Stretching zero-point energy of SF₂

Consider the 2 bonds of SF₂, leaving out all other motion: 1 and 2 are S–F (1.605 Å, a = 1.91 Å⁻¹). With Δrᵢ a bond's extension and aᵢ its Morse parameter, let xᵢ = aᵢΔrᵢ ∈ ℝ, pᵢ = −i∂/∂xᵢ and yᵢ = 1 − exp(−xᵢ). Wilson's kinetic matrix and B3LYP/def2-TZVPP force constants, rounded and without couplings under 0.4%, give symmetric matrices g and f. In cm⁻¹, H = p·gp + y·fy, with

p·gp = 5.16(p₁² + p₂²) − 0.59p₁p₂,
y·fy = 31800(y₁² + y₂²) + 5300y₁y₂.

Bound its lowest eigenvalue E. All claims are about this model, not about experiment.

Bounds, including any figure marked "at least" or "at most", are rounded outwards (lower ones down, upper ones up); within lower bounds, ε and d·η/2 are rounded up, and the bonds' energies down, while the full N is shrunk slightly. The percentages below come from the printed numbers.

Uncoupled, each bond would be a Morse oscillator with energy √(gᵢᵢfᵢᵢ) − gᵢᵢ/4, in all 2·403.788 = 807.576. Since |2gᵢⱼpᵢpⱼ| ≤ ε(gᵢᵢpᵢ² + gⱼⱼpⱼ²) for ε = |gᵢⱼ|/√(gᵢᵢgⱼⱼ), and likewise for f, paying for the cross terms leaves the shares (0.942, 0.942) of the gᵢᵢ and (0.916, 0.916) of the fᵢᵢ. So E ≥ 2·375.06 = 750.12, and with one quantum in bond 1 the next level is at least 1492.96.

Completing a square with any vector field F(x) gives p·gp ≥ div F − F·g⁻¹F. Take F = N(y − η) for a matrix N with diagonal d, so that div F = Σdᵢ(1 − yᵢ), and put η = f⁻¹d/2. What remains is a quadratic form, and

E ≥ tr N − d·η/2 whenever f − Nᵀg⁻¹N ⪰ 0.

For N = diag(398.7, 398.7) that matrix has the pivots 892, 18.8, and E ≥ 797.4 − 2.31. The choice N = √(gf) makes the matrix vanish. Its trace is half the sum of the harmonic frequencies 797.5, 818.8, which before their rounding is at least 808.1535. It has d = (404.08, 404.08) and η = (0.00586, 0.00586), whose unrounded values give d·η/2 ≤ 2.3698. A rounded version that passes the test exactly is N = [404.07, 5.31; 5.31, 404.07], which gives 805.770.

From above, take the product of exp(−bᵢ(1 − mᵢ)xᵢ + bᵢyᵢ), with b = (78.5, 78.5) and means ⟨y⟩ = m = (0.00588, 0.00588). Its energy is 402.68 (kinetic) + 402.71 (variances) + 2.38 (m·fm). Ritz's method multiplies it by polynomials in y. Each distance below is to the best opposite bound, 805.788322 or 805.788326, relative to the anharmonic correction 2.3698.

method | bound | distance | time
N diagonal | ≥ 795.09 | 451% | 20 ms
N full (4 entries) | ≥ 805.7837 | 0.20% | 2 ms
degree 0 (1 function) | ≤ 807.8 | 85% | 10 ms
degree 2 (6 functions) | ≤ 805.803 | 0.62% | 10 ms
degree 4 (15 functions) | ≤ 805.78844 | 0.0050% | 10 ms
degree 6 (28 functions) | ≤ 805.788326 | 0.00017% | 20 ms

Temple's inequality, with the variance 0.002115 at degree 6 and the next level's bound 1492.96, gives E ≥ 805.788322. That beats the full N. So 805.788322 ≤ E ≤ 805.788326 for SF₂, and the uncoupled value is too high by at least 1.7.

Relative to the diagonal, bonds 1 and 2 are coupled by −0.057 in g and 0.083 in f, and their y's have correlation −0.070 in the Ritz state. Ignoring it costs at most 11 from below (N diagonal) and at most 2.1 from above (a product).

Gaps and ratios use the printed bounds unless stated. Intermediate decimals and uncertified values are each rounded from full precision. The final lower bound is from Temple's inequality. The rounded N that is printed proves less.